Weighted cluster bounds for the Hubbard model on the tetragonal lattice at n = 1/3

Spin-½ electrons move on an infinite three-dimensional lattice. The bond vectors, in the lattice basis, are of two types:
  α (in the layers): (1,0,0), (0,1,0), with t = 1
  β (between layers): (0,0,1), with t = 0.5
Each site has six bonds.

  H = −Σ_bonds t T_ij + Σ_sites U d_i,

with T_ij = Σ_σ (c†_iσ c_jσ + h.c.), n_i = n_i↑ + n_i↓ and d_i = n_i↑ n_i↓. Here U = 5. There are n = 1/3 electrons per site, and e is the ground-state energy per site. How well do clusters of 2 to 8 sites, and stars, bound e from below?

Bounds are rounded outwards (lower ones down, upper ones up), and levels are rounded down unless marked “about”. Unless stated otherwise, gaps and percentages come from the printed numbers.

Single bonds. Sharing each site's terms equally among its bonds writes H − μ Σ n_i, with μ = −4, as a sum of two-site operators h.
  α, 2 per cell: h = −T_12 + (5/6)(d_1 + d_2) + (2/3)(n_1 + n_2). Its covalent and even ionic singlets form [[4/3, −2], [−2, 13/6]]. With N = 0 to 4 electrons the lowest levels are 0, −1/3, 1.75 − (1/12)√601 ≥ −0.2930, 11/6 and 13/3.
  β, 1 per cell: h = −0.5 T_12 + (5/6)(d_1 + d_2) + (2/3)(n_1 + n_2). Its covalent and even ionic singlets form [[4/3, −1], [−1, 13/6]]. The levels are 0, 1/6, 2/3, 7/3 and 13/3.
A cell has ⟨Σ n_i⟩ = 1/3, so e ≥ 2 × (−0.3334) + 0 − 4 × 1/3 ≥ −2.0002.

Stars. Give each site its own terms, with μ = −1.5, and half of each of its bonds. Its neighbours then enter through a single orbital 2, with hopping ½√(Σt²).
  Σt² = 4 × 1² + 2 × 0.5², so h = −√1.125 T_12 + 5 d_1 + 1.5 n_1, with lowest levels 0, 0.75 − 0.75√3 ≥ −0.5491, −1, 4.75 − 0.25√187 ≥ 1.3313 and 8 for N = 0 to 4.
So e ≥ −1.0000 − 1.5 × 1/3 = −1.5000.

Upper bounds come from trial states. Uncorrelated sites, filled at random so as to minimize just the on-site terms, have energy 0. A Hartree–Fock state with no appreciable local spins and about equal densities on all sites gives e ≤ −0.9261. Separate rods holding 5/9 of the bonds, in matrix-product states of bond dimension 50, give e ≤ −0.8236. A gap is the distance from a lower bound to −0.9261, relative to the energy 0.9261 gained over the uncorrelated sites.

Anderson's clusters. Averaging a ground state over the lattice's symmetries keeps its energy and gives equivalent terms equal means. So if a cluster operator h has the same total coefficient, for each type of term, as one cell of H − μ Σ n_i, then e − (1/3)μ = ⟨h⟩, which is at least the lowest level λ of h over all sectors of particle number and Sᶻ. Each bound has its own best μ, and a cluster's means refer to a mixture of the lowest states of h with the right density. The table gives the lower bound on e when each total is shared equally, and when the shares are optimized. Sites are named by position, so 100 is the site at (1,0,0).
row | sites | shape | bonds | largest sector | equal weights | optimized | gap | seconds
(a) | 000 001 010 | path | 1α 1β | 9 | −2.0616 | −1.6667 | 80% | <0.1
(b) | 000 001 010 011 | 4-ring | 2α 2β | 36 | −1.5991 | −1.5991 | 73% | <0.1
(c) | 000 001 010 100 | star | 2α 1β | 36 | −1.8800 | −1.5921 | 72% | <0.1
(d) | 000 001 010 100 110 | 4-ring, one dangling site | 4α 1β | 100 | −1.6661 | −1.5714 | 70% | 0.1
(e) | 001 010 011 021 111 | star | 3α 1β | 100 | −1.9263 | −1.5692 | 69% | 0.1
(f) | 000 001 010 011 100 110 | two 4-rings | 5α 2β | 400 | −1.6250 | −1.5685 | 69% | 0.5
(g) | 011 101 110 111 121 211 | star | 4α 1β | 400 | −2.0316 | −1.5650 | 69% | 0.4
(h) | 000 001 010 011 100 101 110 | three 4-rings | 6α 3β | 1225 | −1.5209 | −1.4777 | 60% | 1
(i) | 011 101 110 111 112 121 211 | star | 4α 2β | 1225 | −1.9376 | −1.4701 | 59% | 1
(j) | 000 001 010 011 100 101 110 111 | six 4-rings | 8α 4β | 4900 | −1.4083 | −1.4083 | 52% | 2
(k) | 011 021 101 110 111 112 121 211 | 4-ring, four dangling sites | 6α 2β | 4900 | −1.7180 | −1.3843 | 49% | 4
With equal weights (d), (e), (f), (g), (i) and (k) each lose to some smaller cluster. At equal size, optimized (c) beats (b), (e) beats (d), (g) beats (f), (i) beats (h) and (k) beats (j) despite having fewer bonds.

Number the sites as listed, from 1. Row (a) has bonds α 13, β 12. Its optimized weights, at μ = −4.12, round to
  h = −2 T_13 − 0.5 T_12 + 1.67 d_1 + 1.66 d_2 + 1.67 d_3 + 2.21 n_1 + 0.2 n_2 + 1.71 n_3.
With 0, 1, 2, … electrons the lowest levels are about 0.00, −0.293, −0.23, 0.72, 2.62, 7.56, 13.24. The proved minimum gives e ≥ −0.2934 − 4.12 × 1/3 ≥ −1.6668. Keeping more decimals of the minimum gives −1.6667.

Row (f) has bonds α 13 15 24 36 56, β 12 34. Its optimized weights, at μ = −4.24, round to
  h = −0.76 T_13 − 1.01(T_15 + T_36)/2 + 0.1 T_24 − 0.33 T_56 − 0.5(T_12 + T_34)/2 + 3.25(d_1 + d_3)/2 + 0.07(d_2 + d_4)/2 + 1.68(d_5 + d_6)/2 + 2.57(n_1 + n_3)/2 + 0.25(n_2 + n_4)/2 + 1.42(n_5 + n_6)/2.
The levels are about 0.00, −0.139, −0.155, −0.155, −0.138, 0.17, 0.52, 1.60, 2.89, 4.55, 6.36, 9.66, 13.48. The proved minimum gives e ≥ −0.1551 − 4.24 × 1/3 ≥ −1.5685.

Row (g) has bonds α 14 24 45 46, β 34. Its optimized weights, at μ = −1.45, round to
  h = −2(T_14 + T_24 + T_45 + T_46)/4 − 0.5 T_34 + 1.76(d_1 + d_2 + d_5 + d_6)/4 + 0.44 d_3 + 2.8 d_4 − 0.16(n_1 + n_2 + n_5 + n_6)/4 − 0.04 n_3 + 1.65 n_4.
The levels are about 0.00, −0.60, −1.082, −1.075, −1.074, −1.058, −0.94, −0.56, −0.17, 0.21, 0.60, 3.16, 7.90. The proved minimum gives e ≥ −1.0817 − 1.45 × 1/3 ≥ −1.5651. Keeping more decimals of the minimum gives −1.5650.

Row (k) has bonds α 12 15 27 35 57 58, β 45 56. In its certificate, at μ = −1.97, h is the sum over rows of the coefficient times the average of the operators.
operators | equal share | mean at equal shares (uncertified) | optimized coefficient, rounded
T_ij on α bonds, total −2:
  T_12, T_27 | 1/3 | 0.75 | −0.39
  T_15, T_57 | 1/3 | 0.80 | −1.01
  T_35, T_58 | 1/3 | 0.76 | −0.6
d_i, total 5:
  d_1, d_7 | 1/4 | 0.02 | 1.4
  d_2 | 1/8 | 0.02 | 0.18
  d_3, d_8 | 1/4 | 0.01 | 0.57
  d_4, d_6 | 1/4 | 0.002 | 0.34
  d_5 | 1/8 | 0.12 | 2.51
n_i, total 1.97:
  n_1, n_7 | 1/4 | 0.37 | 0.59
  n_2 | 1/8 | 0.47 | 0.19
  n_3, n_8 | 1/4 | 0.22 | −0.04
  n_4, n_6 | 1/4 | 0.13 | −0.02
  n_5 | 1/8 | 0.76 | 1.25
The terms that leave no choice add −0.5(T_45 + T_56)/2.
The levels are about 0.00, −0.41, −0.727, −0.729, −0.727, −0.722, −0.699, −0.59, −0.43, −0.23, 0.02, 0.45, 1.00, 1.76, 2.70, 4.93, 8.94. The proved minimum gives e ≥ −0.7286 − 1.97 × 1/3 ≥ −1.3853. A separate certificate, not shown, has less rounded coefficients, and its own minimum over all particle numbers gives −1.3843. Equal weights let ⟨n_5⟩ exceed ⟨n_4⟩ by 0.63, and the optimum brings both to about 0.33.

Reweighting (k) gains 0.3337, or 42% of its gap at equal weights. By the unrounded bounds of separate runs, reweighting only n_i gives 88% of that gain, only d_i gives 40% and only T_ij gives under 1%. Reweighting all but n_i gives 45%, all but d_i gives 95% and all but T_ij gives 92%.

The gap 0.4582 of (k) splits among the terms of H by the difference of their uncertified means:
term | coefficient per site | mean in the bound | in the best trial state | part of the gap
T_ij on α bonds | −2 | 0.598 | 0.479 | 0.238
T_ij on β bonds | −0.5 | 0.503 | 0.213 | 0.145
d_i | 5 | 0.013 | 0.028 | 0.075

Result: −1.3843 ≤ e ≤ −0.9261, a gap of 49%. The lower bound comes from the separate certificate for row (k).